Rydberg blockade on an 8-site patch of the triangular lattice, at detuning Δ = −1

8 atoms sit on a triangular grid of spacing 1 (dots are empty):
   1   2   3   4
 5   6   .   7   8
A radius of 1.3 blockades 11 pairs: 1–2, 1–5, 1–6, 2–3, 2–6, 3–4, 3–7, 4–7, 4–8, 5–6, 7–8. No such pair may be doubly excited. In units of half the Rabi frequency, H = −Σ σˣᵢ − Δk on the allowed configurations, where k counts excited atoms and Δ = −1. Bound the lowest energy E₀.

Bounds, including those on Hψ/ψ, ⟨k⟩ and the cliques' levels, are rounded outwards (lower ones down, upper ones up). Widths come from the printed bounds.

Keeping the blockade only inside the cliques {1,5,6}, {2,3}, {4,7,8} enlarges the space, which can only lower the energy. Each clique is then a superatom whose drive grows as √size, with lowest level −(−1 + √(1 + 4×3))/2 > −1.303 and −(−1 + √(1 + 4×2))/2 = −1, so E₀ ≥ −2×1.303 − 1 = −3.606.

Off-diagonal elements are ≤ 0, so E₀ ≥ min Hψ/ψ for any ψ > 0 (Barta). The N(k) configurations with k excitations leave at most F(k) atoms free to be excited. Take ψ = 0.46ᵏ. Then Hψ/ψ (last column) is lowest for an excited set that leaves the most free:
k | N | such a set | its free atoms | F | −k/0.46 + k − 0.46F ≥
0 | 1 | {} | {1…8} | 8 | −3.68
1 | 8 | {5} | {2,3,4,7,8} | 5 | −3.48
2 | 17 | {2,5} | {4,7,8} | 3 | −3.73
3 | 6 | {1,3,8} | {} | 0 | −3.53
So this ψ gives E₀ ≥ −3.73. From above, ψ = 0.4ᵏ weights the rows by N×0.16ᵏ ≈ 1, 1.28, 0.435, 0.0246. The unrounded weights give ⟨k⟩ ≥ 0.811, so E₀ ≤ −(−1 + 2/0.4)⟨k⟩ ≤ −3.24.

Now let ψ be any function of k. Barta gives E₀ ≥ −3.6 if every ratio r(k) = ψ(k+1)/ψ(k) has F(k)r(k) ≤ 3.6 + k − k/r(k−1). Rounding each down:
  r(0) = 3.6/8 → 0.45
  r(1) = (3.6 + 1 − 1/0.45)/5 → 0.475
  r(2) = (3.6 + 2 − 2/0.475)/3 → 0.463
and finally 3.6 + 3 − 3/0.463 ≈ 0.12 ≥ 0. This is a tridiagonal eigenproblem with squared off-diagonals (k+1)F(k) = 8, 10, 9. Rayleigh's upper bound replaces F(k) by its mean (k+1)N(k+1)/N(k), giving 8, 2²×17/8 ≈ 8.50, 3²×6/17 ≈ 3.18.

Or each excited atom brings its own factor:
atoms | neighbours | factor | true occupation ≈
5, 8 | 5: {1,6} | 0.52 | 0.15
1, 4, 6, 7 | 1: {2,5,6} | 0.37 | 0.09
2, 3 | 2: {1,3,6} | 0.52 | 0.11
Of the 32 configurations, none is worse than the first of these three:
  none excited, all free: −4×0.37 − 4×0.52 ≥ −3.560
  {2,4,5} excited, none free: 3 − 2/0.52 − 1/0.37 ≥ −3.549
  {1} excited, {3,4,7,8} free: 1 − 1/0.37 − 2×0.52 − 2×0.37 ≥ −3.483
So E₀ ≥ −3.560, against −3.73 with one factor.

Barta's and Rayleigh's bounds, each optimized separately, with parameters counted after symmetry and widths relative to the 3.2673 that driving provably gains:
  ψ(k), from the two tridiagonal eigenvalues (3 parameters): [−3.5925, −3.2519], 10%
  a factor per excited atom (3 parameters): [−3.5561, −3.2629], 9.0%
  × a function of k (5 parameters): [−3.3988, −3.2643], 4.1%
  × a factor per free atom (7 parameters): [−3.2731, −3.2673], 0.18%
  eigenvector (all 32 configurations): [−3.2674, −3.2673]

Elsewhere ψ(k) gives [−1.73, −1.67] at Δ = −4, [−4.90, −4.27] at Δ = 0, [−8.85, −7.69] at Δ = 2 and [−60.45, −60.15] at Δ = 20. For large Δ the ends approach −3Δ − 9/Δ and −3Δ − 3.18/Δ.